OH⁸⁺ at a bond length of 0.25: from a local energy fitted at a few configurations to a proof

An electron moves around two fixed nuclei on the z axis: A, of charge 8, at z = −0.125, and B, of charge 1, at z = 0.125. Its distances are a from A and b from B. E is the ground-state energy. In atomic units, without the constant Coulomb energy between A and B,
  H = −∇²/2 + V, with V = −8/a − 1/b.
A large variational calculation gives E ≈ −35.8537 (computed), and the continuum starts at 0. The task is to prove a lower bound without a basis set.

The configurations are |a − b| ≤ 0.25 ≤ a + b. Let c = (a² + b² − 0.0625)/(2ab), the cosine of the angle between the directions to A and B. The lowest state is unique and has no nodes, so it is a function of a and b. With Δ = ∇²,
  |∇a|² = 1, |∇b|² = 1, ∇a·∇b = c, Δa = 2/a, Δb = 2/b.

The local energy of φ = exp(−S) is
  W = Hφ/φ = V + ΔS/2 − |∇S|²/2.
For any state ψ of this form, integration by parts gives ⟨ψ|H − W|ψ⟩ = ∫|∇ψ − ψ∇φ/φ|²/2 ≥ 0, so E ≥ inf W (Barta's inequality). Here S must be finite inside the region. It may have cusps, but no kink across a surface, which would add a delta function to W. It is easy to choose the coefficients that maximize the lowest W on a sample of configurations, but that proves nothing, since the optimum tends to push W down wherever it is not sampled. So minimize W numerically to find a counterexample, a simple configuration where W is lower, add it to the sample, and optimize again. The coefficients are rounded one at a time, optimizing the rest again. Rounding can lower W a little. The final bound is a round number just below inf W, and its gap to E comes from the printed numbers. Where W can diverge, the constraint is that its leading coefficient is not negative. Limits are for ε → 0⁺.

Take S = αa + βb + γ ln(0.55 − a + b) + δ ln(0.2 + a + b), for which
  ∂S/∂a = α + δ/(0.2 + a + b) − γ/(0.55 − a + b),
  ∂S/∂b = β + δ/(0.2 + a + b) + γ/(0.55 − a + b),
  ΔS = 2α/a + 2β/b + 2δ/(a(0.2 + a + b)) + 2δ/(b(0.2 + a + b)) − 2δ/(0.2 + a + b)² − 2δc/(0.2 + a + b)² − 2γ/(a(0.55 − a + b)) + 2γ/(b(0.55 − a + b)) − 2γ/(0.55 − a + b)² + 2γc/(0.55 − a + b)².
The last two terms of S were picked by scanning about 35 simple ones, with constants sized from the variational wave function. That scan already optimized S over all configurations, and proved E ≥ −35.881 with
  S = 8.643a − 0.1899b + 0.417 ln(0.55 − a + b) − 0.053 ln(0.2 + a + b).
Here the coefficients are found again from a sample, and the known optimum's gap to E sets how finely to round, and when to stop.

Begin with a sample of typical configurations, drawn at random from the variational wave function and moved to the nearest points of a coarse grid:
  a = 0.2, b = 0.15 (on the side of B): W = −α²/2 + 2αγ − 20αδ/11 − β²/2 − 2βγ − 20βδ/11 − 4γ² − 400δ²/121 + 5α + 20β/3 − 2γ/3 + 6500δ/363 − 140/3
  a = 0.2, b = 0.05 (between A and B, on the side of B): W = −α²/2 + αβ + 5αγ − β²/2 − 5βγ − 25γ²/2 + 5α + 20β + 25γ + 500δ/9 − 60
  a = 0.15, b = 0.2 (on the side of A): W = −α²/2 + 5αγ/3 − 20αδ/11 − β²/2 − 5βγ/3 − 20βδ/11 − 25γ²/9 − 400δ²/121 + 20α/3 + 5β − 50γ/9 + 6500δ/363 − 175/3
  a = 0.25, b = 0.2 (on the side of B): W = −α²/2 − 2αβ/5 + 6αγ/5 − 28αδ/13 − β²/2 − 6βγ/5 − 28βδ/13 − 12γ²/5 − 560δ²/169 + 4α + 5β − 2γ/5 + 1780δ/169 − 37
  a = 0.17, b = 0.12 (on the side of B): W ≈ −55.3922 + 5.88235α + 8.33333β − 0.980392γ + 26.8066δ − (0.707107α − 0.332756β − 2.07973γ + 0.763981δ)² − (0.623918β + 1.24784γ + 1.2733δ)²
  a = 0.3, b = 0.35 (on the side of A): W ≈ −29.524 + 3.3333α + 2.8571β − 1.5873γ + 4.9102δ − (0.70711α + 0.50508β − 0.33672γ + 1.4261δ)² − (0.49487β + 0.82479γ + 0.5822δ)²
  a = 0.07, b = 0.22 (on the side of A): W ≈ −118.831 + 14.2857α + 4.54545β − 16.5651γ + 35.5101δ − (0.707107α − 0.211214β − 1.31189γ + 1.01203δ)² − (0.674825β + 0.964036γ + 1.37719δ)²
The last two were added one at a time, because the fits to smaller samples lost too much in rounding.

Round 1. The best coefficients for the sample are about δ = 2.75, γ = −6.808, β = 9.929 and α = −10.02, and the lowest W in it is then −28.227. That is above the computed E, so W must be lower somewhere else.
A counterexample is a = 0.25 + ε, b = ε (at B), where
  εW → β + 10γ/3 + 20δ/9 − 1.
With these coefficients that is −7.7, so W → −∞. Add it to the sample.

Round 2. The best coefficients for the sample are about δ = 2.25, γ = −1.878, β = 2.2601 and α = −0.9185, and the lowest W in it is then −31.649. That is above the computed E, so W must be lower somewhere else.
A counterexample is a = ε, b = 0.25 + ε (at A), where
  εW → α − 5γ/4 + 20δ/9 − 8.
With these coefficients that is −1.6, so W → −∞. Add it to the sample.

Round 3. The best coefficients for the sample are about δ = 0.8, γ = 1.087, β = −1.653 and α = 7.581, and the lowest W in it is then −35.166. That is above the computed E, so W must be lower somewhere else.
A counterexample is a = 0.0003, b = 0.2503 (on the axis, on the side of A), where
  W ≈ −26670.66 + 3333.333α + 3.995206β − 4161.673γ + 7396.56δ − (0.7071068α + 0.7071068β + 3.138512δ)².
With these coefficients that is −58.7. Add it to the sample.

Round 4. The best coefficients for the sample are about δ = 0.79, γ = 1.084, β = −1.6462 and α = 7.6065, and the lowest W in it is then −35.188. That is above the computed E, so W must be lower somewhere else.
A counterexample is a = 0.01, b = 0.26 (on the axis, on the side of A), where
  W ≈ −803.85 + 100α + 3.8462β − 120.19γ + 211.9δ − (0.70711α + 0.70711β + 3.009δ)².
With these coefficients that is −55.9. Add it to the sample.

Round 5. The best coefficients for the sample are about δ = 0.37, γ = 0.818, β = −1.0726 and α = 8.3101, and the lowest W in it is then −35.709. That is above the computed E, so W must be lower somewhere else.
A counterexample is a = 0.05, b = 0.3 (on the axis, on the side of A), where
  W ≈ −163.333 + 20α + 3.33333β − 20.8333γ + 35.8127δ − (0.707107α + 0.707107β + 2.5713δ)².
With these coefficients that is −41.33. Add it to the sample.

Round 6. The best coefficients for the sample are about δ = −0.0512, γ = 0.414, β = −0.187 and α = 8.6341, and the lowest W in it is then −35.855.
A counterexample is a = 0.1, b = 0.3 (on the side of A), where
  W = −α²/2 − 5αβ/8 + αγ/2 − 65αδ/24 − β²/2 − βγ/2 − 65βδ/24 − 2γ²/3 − 325δ²/72 + 10α + 10β/3 − 86γ/9 + 425δ/24 − 250/3.
With these coefficients that is −35.889. Add it to the sample.

Round 7. The best coefficients for the sample are about δ = −0.0568, γ = 0.4163, β = −0.1801 and α = 8.6466, and the lowest W in it is then −35.867.
A counterexample is a = 0.001, b = 0.249 (between A and B, on the side of A), where
  W ≈ −8004.016 + 1000α + 4.016064β − 1251.241γ + 2231.147δ − (0.7071068α − 0.7071068β − 1.772197γ)².
With these coefficients that is −36.050. Add it to the sample.

Round 8. The best coefficients for the sample are about δ = −0.0566, γ = 0.4164, β = −0.1808 and α = 8.6465, and the lowest W in it is then −35.867.
A counterexample is a = 0.01, b = 0.24 (between A and B, on the side of A), where
  W ≈ −804.1667 + 100α + 4.166667β − 126.1506γ + 231.4815δ − (0.7071068α − 0.7071068β − 1.813094γ)².
With these coefficients that is −36.007. Add it to the sample.

Round 9. The best coefficients for the sample are about δ = −0.0557, γ = 0.417, β = −0.1839 and α = 8.6469, and the lowest W in it is then −35.868.
A counterexample is a = 0.025, b = 0.225 (between A and B, on the side of A), where
  W = −α²/2 + αβ + 8αγ/3 − β²/2 − 8βγ/3 − 32γ²/9 + 40α + 40β/9 − 1376γ/27 + 8000δ/81 − 2920/9.
With these coefficients that is −35.929. Add it to the sample.

Round 10. The best coefficients for the sample are about δ = −0.054, γ = 0.419, β = −0.1917 and α = 8.6488, and the lowest W in it is then −35.869.
A counterexample is a = 0.04, b = 0.21 (between A and B, on the side of A), where
  W ≈ −204.762 + 25α + 4.7619β − 31.9665γ + 66.1376δ − (0.707107α − 0.707107β − 1.96419γ)².
With these coefficients that is −35.885. Add it to the sample.

Round 11. The best coefficients for the sample are about δ = −0.053, γ = 0.42, β = −0.196 and α = 8.6498, and the lowest W in it is then −35.870.
A counterexample is a = 0.19, b = 0.06 (between A and B, on the side of B), where
  W ≈ −58.772 + 5.2632α + 16.667β + 15.813γ + 48.733δ − (0.70711α − 0.70711β − 3.3672γ)².
With these coefficients that is −35.887. Add it to the sample.

Round 12. The best coefficients for the sample are about δ = −0.053, γ = 0.4206, β = −0.1964 and α = 8.6504, and the lowest W in it is then −35.870.
A counterexample is a = 0.34, b = 0.2 (on the side of B), where
  W ≈ −28.529 + 2.9412α + 5β + 3.145γ + 7.6551δ − (0.70711α + 0.48406β − 0.54403γ + 1.6097δ)² − (0.51545β + 1.2572γ + 0.69656δ)².
With these coefficients that is −35.881. Add it to the sample.

Round 13. The best coefficients for the sample are about δ = −0.0532, γ = 0.423, β = −0.1983 and α = 8.6537, and the lowest W in it is then −35.874.
A counterexample is a = 0.18, b = 0.34 (on the side of A), where
  W ≈ −47.39 + 5.556α + 2.941β − 4.28γ + 8.525δ − (0.7071α + 0.4939β − 0.3002γ + 1.668δ)² − (0.506β + 0.7127γ + 0.7028δ)².
With these coefficients that is −35.886. Add it to the sample.

Round 14. The best coefficients for the sample are about δ = −0.053, γ = 0.416, β = −0.1879 and α = 8.6408, and the lowest W in it is then −35.879.
A counterexample is a = 0.03, b = 0.22 (between A and B, on the side of A), where
  W ≈ −271.212 + 33.3333α + 4.54545β − 42.5548γ + 84.1751δ − (0.707107α − 0.707107β − 1.9111γ)².
With these coefficients that is −35.882. Add it to the sample.

Round 15. The best coefficients for the sample are about δ = −0.052, γ = 0.419, β = −0.1959 and α = 8.6446, and the lowest W in it is then −35.878.
A counterexample is a = 0.12, b = 0.29 (on the side of A), where
  W ≈ −70.1149 + 8.33333α + 3.44828β − 7.71605γ + 15.2366δ − (0.707107α + 0.365745β − 0.474114γ + 1.75877δ)² − (0.60517β + 0.840514γ + 0.992082δ)².
With these coefficients that is −35.883. Add it to the sample.

Round 16. The best coefficients for the sample are about δ = −0.0532, γ = 0.417, β = −0.1894 and α = 8.6433, and the lowest W in it is then −35.879.
No configuration is much lower now. With S = 8.6433a − 0.1894b + 0.417 ln(0.55 − a + b) − 0.0532 ln(0.2 + a + b), the inequality W ≥ −35.881, with its denominators cleared, was verified rigorously for all configurations by Bernstein subdivision. That proves E ≥ −35.881, which leaves a gap of 0.027 to the computed E. This bound is the same as the one that the scan had already proved. Without rounding, the lowest W in the sample could reach −35.878 (computed). So no coefficients can give more than about that, and the rest of the gap needs more terms.